30 strictly correlated electrons in a harmonic dot

In the continuous plane, 30 electrons have the angle-averaged density ρ of oscillator orbitals of unit length. By radial nodes and angular momentum, the occupations are 2 in (0, 0), 4 in (0, 1), 4 in (0, 2), 2 in (1, 0), 4 in (0, 3), 4 in (1, 1), 4 in (0, 4), 4 in (1, 2) and 2 in (2, 0). Pairs at distance d repel with w = 1/d − 1/√(d² + 4). V is the least mean repulsion of any plan, a joint distribution of the 30 positions with density ρ.

Bounds on V are rounded outwards (lower ones down, upper ones up), and percentages come from the printed numbers unless stated otherwise.

A first bound uses only ∫r²ρ = 2·1 + 4·2 + 4·3 + 2·3 + 4·4 + 4·4 + 4·5 + 4·5 + 2·5 = 110. As Σ_{i<j} d² = 30Σ|r_i|² − |Σr_i|², the mean d² of the 435 pairs is at most (2/29)·110 ≈ 7.59, and since w is falling and convex in d², V is at least 435 times w at that d²: V ≥ 30.1.

Upper bounds. The mean number N(r) within r is 1, 2, … at r = 0.423, 0.610, 0.753, 0.873, 0.977, 1.07, 1.16, 1.25, 1.33, 1.41, 1.49, 1.57, 1.64, 1.72, 1.79, 1.87, 1.94, 2.01, 2.07, 2.14, 2.21, 2.28, 2.36, 2.43, 2.52, 2.61, 2.72, 2.85, 3.06. Cut ρ into 3000 thin annuli of equal weight, deal them into 100 equally likely configurations, optimize each one's angles and rotate it at random. Placing electrons at N(r) = t, 1 + t, 2 + t, … for 0 < t < 1 gives V ≤ 79.486, the zigzag t, 2 − t, 2 + t, 4 − t, 4 + t, … gives 79.404, and annealing the deal gives 79.187 (38 s).

Lower bounds. Suppose w ≥ g = u(r) + u(r′) + Σ_{l≤L} K_l(r, r′) cos lθ at all radii and mutual angles θ, where each kernel K_l is positive semidefinite. Summed over all pairs and self-pairs, its term is a sum of squared multipole moments, which average at least those of ρ (zero for l > 0). So V ≥ 29∫ρu + ½∬ρρK₀ − ½Σ∫ρK_l(r, r). A semidefinite program finds g in 22 radial splines, and interval arithmetic checks it everywhere, lowering it slightly where needed. Gaps to the best plan are relative to its repulsion:
L | unknowns | V ≥ | gap | time | g at r = r′ = 1.8
0 | 253 | 25.993 | 67% | 6 s | 0.0350
1 | 506 | 46.817 | 41% | 10 s | 0.0839 + 0.0948 cos θ
2 | 759 | 60.094 | 24% | 12 s | 0.1334 + 0.1764 cos θ + 0.0780 cos 2θ
3 | 1012 | 68.094 | 14% | 10 s | 0.1751 + 0.2430 cos θ + 0.1340 cos 2θ + 0.0563 cos 3θ
4 | 1265 | 72.827 | 8.0% | 13 s | 0.2089 + 0.2979 cos θ + 0.1792 cos 2θ + 0.0945 cos 3θ + 0.0392 cos 4θ
6 | 1771 | 77.229 | 2.5% | 27 s | 0.2574 + 0.3786 cos θ + 0.2503 cos 2θ + 0.1547 cos 3θ + 0.0891 cos 4θ + 0.0458 cos 5θ + 0.0173 cos 6θ
8 | 2277 | 78.595 | 0.75% | 40 s | 0.2858 + 0.4281 cos θ + 0.2927 cos 2θ + 0.1923 cos 3θ + 0.1214 cos 4θ + 0.0726 cos 5θ + 0.0400 cos 6θ + 0.0190 cos 7θ + 0.0071 cos 8θ
12 | 3289 | 79.029 | 0.20% | 82 s | 0.3035 + 0.4593 cos θ + 0.3211 cos 2θ + 0.2175 cos 3θ + 0.1436 cos 4θ + 0.0920 cos 5θ + 0.0566 cos 6θ + 0.0330 cos 7θ + 0.0179 cos 8θ + 0.0088 cos 9θ + 0.0037 cos 10θ + 0.0012 cos 11θ + 0.0002 cos 12θ

So 79.029 ≤ V ≤ 79.187. What follows is uncertified. In the best plan, multipole fluctuations account for 2% of the unrounded gap (l = 0), 3% (l = 1), 3% (l = 2), 2% (l = 3), 2% (l = 4), 3% (l = 5), 2% (l = 7) and 2% (l = 8). The rest is any other l, w − g on the plan's pairs, and discretization.

The bound's derivative approximates the Kantorovich potential v = δV/δρ; a trap −v would balance the repulsion. The last three columns are averages over the best plan, for an electron at r and for the count within r:
r | N(r) | ρ | v − v(3.4) | outward force | distance to nearest neighbour | count's variance
0.18 | 0.19 | 1.9 | 7.50 | 0.39 | 0.80 | 0.2
0.32 | 0.59 | 1.8 | 7.43 | 0.77 | 0.78 | 0.2
0.85 | 3.80 | 1.6 | 6.80 | 1.7 | 0.79 | 0.3
1.2 | 7.45 | 1.6 | 6.09 | 2.3 | 0.80 | 0.7
1.4 | 9.88 | 1.4 | 5.58 | 2.7 | 0.82 | 1.3
1.7 | 13.74 | 1.2 | 4.72 | 3.1 | 0.84 | 1.2
1.9 | 16.49 | 1.2 | 4.09 | 3.3 | 0.90 | 0.9
2.1 | 19.38 | 1.1 | 3.41 | 3.5 | 0.91 | 0.9
2.4 | 23.59 | 0.86 | 2.38 | 3.3 | 0.98 | 0.4
2.6 | 25.91 | 0.62 | 1.75 | 3.0 | 1.1 | 0.4
3.2 | 29.42 | 0.12 | 0.327 | 1.8 | 1.3 | 0.2
3.4 | 29.75 | 0.052 | 0 | 1.5 | 1.4 | 0.2

How closely the rounded series for g follow w at r = r′ = 1.8:
θ | w | L = 1 | L = 2 | L = 4 | L = 12
15° | 1.6414 | 0.1755 | 0.3713 | 0.7383 | 1.2464
30° | 0.6200 | 0.1660 | 0.3252 | 0.5369 | 0.6193
45° | 0.3141 | 0.1509 | 0.2581 | 0.3135 | 0.3122
60° | 0.1839 | 0.1313 | 0.1826 | 0.1542 | 0.1836
75° | 0.1193 | 0.1084 | 0.1115 | 0.0836 | 0.1193
90° | 0.0839 | 0.0839 | 0.0554 | 0.0689 | 0.0838
105° | 0.0633 | 0.0594 | 0.0202 | 0.0630 | 0.0633
120° | 0.0508 | 0.0365 | 0.0062 | 0.0453 | 0.0507
150° | 0.0383 | 0.0018 | 0.0196 | 0.0209 | 0.0382
180° | 0.0350 | −0.0109 | 0.0350 | 0.0349 | 0.0348

Each program's dual is a relaxed pair distribution. In any plan 30 + 2⟨Σ_{i<j} cos lθ⟩ is a mean square, but these distributions need to keep it nonnegative only for l ≤ L:
l | L = 1 | L = 2 | L = 4 | L = 12 | plan
1 | 0.1 | 0.2 | 0.2 | 0.1 | 0.2
2 | −831 | 0.6 | 0.4 | 1.5 | 1.5
3 | 115 | −816 | 3 | 1.2 | 0.6
4 | 873 | 131 | 2.0 | 0.9 | 1.9
5 | −109 | 91 | −739 | 8 | 5
6 | −782 | 833 | 162 | 9 | 10